Moment hierarchy for the spin-1/2 XY model on the Union Jack lattice, J = (1, 0.3)

Spins 1/2 with Pauli matrices X, Y, Z sit on the infinite Union Jack lattice (the dual of the tiling 4.8²). Its 2D cell has two sites (A, B), and A(1,0) is A shifted by (1,0) cells. Each cell's six bonds form two symmetry classes:
class 1, J₁ = 1: A–A(1,0), A–A(0,1) (making a connected net)
class 2, J₂ = 0.3: A–B, A–B(1,0), A–B(0,−1), A–B(1,−1) (making a connected net)
H = Σ J (XᵢXⱼ + YᵢYⱼ) counts each bond once. Bound the ground-state energy per site, e.

Bounds and proved ranges are rounded outwards (lower ends down, upper ends up), and a tiny safety margin can shift even round values. Gaps and percentages come from the printed numbers.

Let t₁, t₂ be the means of ⟨XX + YY⟩ over each class. Then e = t₁ + 0.6 t₂. Averaged over spin rotations about z, a bond has ⟨XX⟩ = ⟨YY⟩ = t/2. Squares give a first bound. Products are symmetrized, so that anticommuting strings cancel, and a string outside H is bounded by ±1.
Call A site 0 and A(1,0), A(−1,0), A(0,1), A(0,−1), B, B(1,0), B(0,−1), B(1,−1) sites 1 to 8, with T₁ = X₀X₁+X₀X₂+X₀X₃+X₀X₄+Y₀Y₁+Y₀Y₂+Y₀Y₃+Y₀Y₄ and T₂ = X₀X₅+X₀X₆+X₀X₇+X₀X₈+Y₀Y₅+Y₀Y₆+Y₀Y₇+Y₀Y₈. For V = 7.4 + T₁ + 0.4 T₂,
  0 ≤ V² = 54.76 + 14.8 T₁ + 5.92 T₂ + T₁² + 0.8 T₁T₂ + 0.16 T₂².
On average T₁ = 4t₁, T₂ = 4t₂, T₁² ≤ 40, T₁T₂ ≤ 16 + 8t₂ and T₂² ≤ 40, so 59.2 t₁ + 30.08 t₂ ≥ −113.96.
Call B site 0 and A, A(−1,0), A(0,1), A(−1,1) sites 1 to 4, with T₁ = X₀X₁+X₀X₂+X₀X₃+X₀X₄+Y₀Y₁+Y₀Y₂+Y₀Y₃+Y₀Y₄. For V = 3.5 + T₁,
  0 ≤ V² = 12.25 + 7T₁ + T₁².
On average T₁ = 4t₂ and T₁² ≤ 24 + 8t₁, so 8t₁ + 28t₂ ≥ −36.25.
Multiplying by 0.01637 and 0.003839 and adding gives e ≥ −2.00469 + R, with the remainder R = 0.00019 t₁ + 0.0001 t₂ (rounded away from zero). Since t₁ ≥ −2 and t₂ ≥ −2, R ≥ −0.00058. So e ≥ −2.0053.

Any state bounds e from above. These repeat a unit along the given cell vectors, perhaps with commuting or disjoint gates on top, so that interval arithmetic can evaluate them on the infinite lattice.
optimized unit | repeated by | e ≤
four unentangled spins | (1,1) (1,−1) | −1.045 + 10⁻⁶
four spins with 12 commuting gates exp(−iθSᶻSᶻ), one a bond, in local axes | (1,1) (1,−1) | −1.1177
one 16-site and eight 1-site clusters | (4,0) (1,3) | −1.1032
one 16-site cluster joined by two 4-site gates | (2,2) (2,−2) | −1.1262

The matrix ⟨P†Q⟩ over any list of operators is positive semidefinite in every state. A ground state averaged over symmetries keeps its energy, so entries can be equated under translations and 8 point operations, and many vanish or coincide by spin symmetries and time reversal. Optimizing over the remaining entries, or moments, is a semidefinite program, whose dual certificate is verified in interval arithmetic. Lists are centred on A and B, with 1 included, and reach is the sum of an operator's sites' distances from the centre, in bonds. For example, with A, A(1,0), B, A(−1,0) as sites 0 to 3, the matrix's real part includes
P \ Q | X₀ | X₁ | X₂ | iZ₀Y₂ | iZ₀Y₃
X₀ | 1 | (1/2)t₁ | (1/2)t₂ | (1/2)t₂ | (1/2)t₁
X₁ | (1/2)t₁ | 1 | ⟨X₁X₂⟩ | 0 | 0
X₂ | (1/2)t₂ | ⟨X₁X₂⟩ | 1 | −⟨Z₀Z₂⟩ | 0
iZ₀Y₂ | (1/2)t₂ | 0 | −⟨Z₀Z₂⟩ | 1 | (1/2)t₂
iZ₀Y₃ | (1/2)t₁ | 0 | 0 | (1/2)t₂ | 1

rung | operators added (how many at each centre) | moments | e ≥ | relative gap to −1.1262 | uncertified t₁, t₂ | seconds
1 | X, Y, Z to reach 1 (27+15); H's own bond strings to reach 1 (16+8) | 14 | −1.5015 | 33% | −1.33, −0.29 | <0.1
2 | X, Y, Z to reach 5 (363+351); H's own bond strings to reach 4 (112+96) | 352 | −1.4320 | 27% | −1.38, −0.09 | 0.8
3 | other Pauli strings on bonds to reach 2 (112+56) | 477 | −1.2184 | 8.2% | −1.08, −0.22 | 2
4 | products of spins two steps apart to reach 2 (324+162) | 1346 | −1.1880 | 5.5% | −1.06, −0.20 | 5
5 | X, Y, Z to reach 7 (675+663); H's own bond strings to reach 6 (240+224); other Pauli strings on bonds to reach 5 (672+588) | 4840 | −1.1819 | 4.9% | −1.06, −0.21 | 88

Starting from rung 4's −1.1880, each group of operators is either dropped or extended by one shell, and the extensions' gains were used to choose rung 5:
operators | e ≥ if dropped | next reach (how many) | moments | e ≥ if extended
X, Y, Z | −1.2203 | 6 (507+495) | 1422 | −1.1852
H's own bond strings | −1.1884 | 5 (192+168) | 1831 | −1.1880
other Pauli strings on bonds | −1.2091 | 3 (280+196) | 1967 | −1.1861
products of spins two steps apart | −1.2184 | 3 (684+450) | 3002 | −1.1876
Dropping X, Y, Z costs most, 0.0323 or 52% of that rung's gap. Of the extensions that were run, that of X, Y, Z gains most, 0.0028 or 4.5% of that rung's gap.

Rung 5 raises the −2.0053 worked out above to −1.1819, with a separate certificate that isn't printed. So −1.1819 ≤ e ≤ −1.1262, which is 0.0812 to 0.1369 below the unentangled state's −1.045. Diagonalizing 16 sites with periods (2,2) (2,−2) gives an uncertified −1.1936, which the lower bound rules out for the infinite lattice. Minimizing and maximizing a mean under rung 4 and e ≤ −1.1262 bounds it too.
symmetry-averaged mean | rung 5, uncertified | best trial state | proved range
t₁ | −1.058 | −1.049 | −1.125 to −0.900
t₂ | −0.207 | −0.129 | −0.377 to −0.003
XX on A–A(1,1) (2 steps) | 0.466 | not run | 0.332 to 0.539
XX on A–B(−1,0) (2 steps) | −0.063 | not run | −0.165 to 0.138
XX on A–B(−1,1) (3 steps) | −0.069 | not run | −0.290 to 0.222
XX on A–A(2,1) (3 steps) | −0.417 | not run | −0.531 to −0.193
XX on A–A(2,2) (4 steps) | 0.428 | not run | not run

At other values of J₂, rung 4 and a state with commuting gates, its repeating unit and angles chosen afresh for each row, give these bounds, beside the rung's uncertified means:
J₂ | e ≥ | e ≤ | relative gap | t₁ | t₂ | XX on A–A(1,1)
−0.3 | −1.1880 | −1.1177 | 6.3% | −1.06 | 0.20 | 0.47
−0.1 | −1.1316 | −1.0833 | 4.5% | −1.12 | 0.07 | 0.47
0.1 | −1.1316 | −1.0833 | 4.5% | −1.12 | −0.07 | 0.47
0.5 | −1.2879 | −1.1902 | 8.2% | −0.99 | −0.30 | 0.44
0.7 | −1.4303 | −1.3071 | 9.4% | −0.84 | −0.42 | 0.40
1.1 | −1.9141 | −1.7025 | 12% | −0.22 | −0.77 | 0.32